Anticommutation bounds for the Kitaev model in a field on a 10-site fragment of the honeycomb lattice

With Pauli matrices X, Y, Z on 10 sites, H is the sum of
−2XᵢXⱼ on i–j = 1–2, 4–6, 5–7
−YᵢYⱼ on i–j = 3–4, 6–7, 8–9
−3ZᵢZⱼ on i–j = 1–4, 2–5, 6–9, 7–10
−2Zᵢ on every site
Bound its lowest eigenvalue E₀.

Bounds, including those on the stars' eigenvalues, are rounded outwards (lower ones down, upper ones up). Percentages come from the printed bounds.

The 20 terms alone give E₀ ≥ −13×2 − 3×1 − 4×3 = −41. If strings P anticommute in pairs, (Σ cP)² = Σ c². Split H into such groups, and add up their minima:
  −2X₁X₂ − 3Z₂Z₅ ≥ −√13
  −2X₄X₆ − Y₃Y₄ − 3Z₁Z₄ ≥ −√14
  −2X₅X₇ − Y₆Y₇ − 3Z₇Z₁₀ ≥ −√14
  −Y₈Y₉ − 3Z₆Z₉ ≥ −√10
  the 10 terms left, one by one, ≥ −20
So E₀ ≥ −√13 − 2×√14 − √10 − 10×2 ≥ −34.252.

Halving some terms between two groups does better:
  −X₁X₂ − 3Z₂Z₅ ≥ −√10
  −X₁X₂ − 2Z₁ ≥ −√5
  −X₄X₆ − 0.5Y₃Y₄ − 3Z₁Z₄ ≥ −√10.25
  −X₄X₆ − 0.5Y₆Y₇ − 3Z₆Z₉ ≥ −√10.25
  −X₅X₇ − 0.5Y₆Y₇ − 3Z₇Z₁₀ ≥ −√10.25
  −X₅X₇ − 2Z₇ ≥ −√5
  −0.5Y₃Y₄ − 2Z₃ ≥ −√4.25
  −0.5Y₈Y₉ − 2Z₈ ≥ −√4.25
  −0.5Y₈Y₉ − 2Z₉ ≥ −√4.25
  the 5 terms left, one by one, ≥ −10
So E₀ ≥ −√10 − 2×√5 − 3×√10.25 − 3×√4.25 − 5×2 ≥ −33.424.

Or split H into stars, each with the field on a site and half of each of its bonds. Their lowest eigenvalues are at least −3.641 for {1,2,5}, −2.062 for {3,8}, −3.675 for {4,6,7}, −3.536 for {9} and −3.5 for {10}, so E₀ ≥ −33.108.

From above, take a stabilizer state with Z₁ = Z₂ = Z₃ = Z₄ = Z₅ = Z₆ = Z₇ = Z₈ = Z₉ = Z₁₀ = +1. Then Z₁Z₄ = Z₁·Z₄ = +1, Z₂Z₅ = Z₂·Z₅ = +1, Z₆Z₉ = Z₆·Z₉ = +1 and Z₇Z₁₀ = Z₇·Z₁₀ = +1. The other 6 terms average 0, as each anticommutes with one of these (X₁X₂ with Z₁, X₄X₆ with Z₄, X₅X₇ with Z₅, Y₃Y₄ with Z₃, Y₆Y₇ with Z₆, Y₈Y₉ with Z₈). So E₀ ≤ −4×3 − 10×2 = −32.

Diagonalization certifies −32.78795 ≤ E₀ ≤ −32.78794. Relative to that upper bound, the groups are 1.9% off, the stars 0.98% and the stabilizer state 2.4%. A moment bound minimizes ⟨H⟩ requiring only ⟨O†O⟩ ≥ 0, for O in the span of 1 and:
  the 30 single Paulis (79 moments after symmetry): E₀ ≥ −33.609, 2.5% off
  the 20 terms, knowing only which anticommute (Lovász): E₀ ≥ −32.997, 0.64% off
  the terms, with their true products (173 moments): E₀ ≥ −32.850, 0.19% off
  + all strings on a site or bond (576 moments, 0.2 s): E₀ ≥ −32.7886, 0.0020% off
  + products of touching terms (704 moments, 0.3 s): E₀ ≥ −32.7880, <0.001% off
  + products of any two terms (2933 moments, 11 s): E₀ ≥ −32.7880, <0.001% off

Uncertified means of each type of term:
term | Lovász | last relaxation | a ground state
XX | 0.245 | 0.198 | 0.198
YY | 0.162 | 0.127 | 0.127
ZZ | 0.966 | 0.964 | 0.964
Z | 0.972 | 0.983 | 0.983